Proving the ground-state spin of a ring of 6 sites as a site energy varies

The six sites have one orbital each, and the six bonds are 1–2–3–4–5–6 and 1–6. The Hamiltonian is H = −t Σ hᵢⱼ + U Σ nᵢ↑nᵢ↓, where hᵢⱼ = Σσ (c†ᵢσ cⱼσ + h.c.) hops along a bond. Here t = 1 and U = 6, so energies are in units of t.

Let H(λ) be this Hamiltonian with the energy of sites 1, 2 and 3 raised by λ. E(S) is the finite model's lowest energy with four electrons and total spin S. Which spin is lowest at each point of 1.5 ≤ λ ≤ 4?

Lower bounds are rounded down, intervals where the spin is proved are rounded inwards, and those that contain a crossing outwards. Percentages come from the printed intervals.

Values on a grid prove nothing in between, but each E is a minimum of functions linear in λ, and so is concave. It therefore lies above the chord through any two lower bounds, between their points, and below the straight line ⟨H(λ)⟩ of any one trial state, whose slope is that state's occupation of the shifted sites. The lower bounds below come from verified Cholesky factorizations (the numbers of multiplets are 105 for S = 0 and 105 for S = 1; 0.1 s in all), and the lines from the lowest state at each point, rounded upwards.

λ | E(0) ≥ | line above E(0) | E(1) ≥ | line above E(1) | other spins ≥
1.5 | −1.7120 | −3.6509 + 1.2927λ | −1.8070 | −3.9978 + 1.4607λ | −0.6292
2 | −1.0906 | −3.4902 + 1.1999λ | −1.1133 | −3.7556 + 1.3212λ | −0.0030
2.2 | −0.8534 | −3.4332 + 1.1727λ | −0.8535 | −3.6633 + 1.2773λ | 0.2368
2.5 | −0.5068 | −3.3546 + 1.1392λ | −0.4789 | −3.5353 + 1.2227λ | 0.5879
4 | 1.1167 | −3.0316 + 1.0372λ | 1.2248 | −3.0628 + 1.072λ | 2.2493

The lines above E(0) from λ = 2.5 and 4 meet at λ ≈ 3.1667, at a height of 0.2529. The nearest rival chord, under E(1), is at 0.2783 there and clears both ends too, so S = 0 on that whole interval. Between λ = 2 and 2.2, the chord under E(0) minus the line −3.7556 + 1.3212λ above E(1) goes from 0.0226 to −0.00444, which gives S = 1 from 2 up to 2.167. Between λ = 2.5 and 2.2, the chord under E(1) minus the line −3.3546 + 1.1392λ above E(0) goes from 0.0277 to −0.00514, which gives S = 0 from 2.5 down to 2.247. The points were chosen one at a time, each near the middle of a long stretch that was still open. Using every interval's chords and the lines from its two ends, they decide this much:

point added | proved | share of the range left open
1.5 and 4 | S = 1 on (1.5, 1.78); S = 0 on (3.39, 4) | 64%
2.5 | S = 1 on (1.5, 1.87); S = 0 on (2.36, 4) | 20%
2 | S = 1 on (1.5, 2.14); S = 0 on (2.29, 4) | 6.0%
2.2 | S = 1 on (1.5, 2.1982); S = 0 on (2.2032, 4) | 0.20%

The triplet and the singlet cross somewhere in 2.1982 ≤ λ ≤ 2.2032. At λ = 2.2 their lines' slopes are 1.2773 and 1.1727, so raising λ favours the singlet.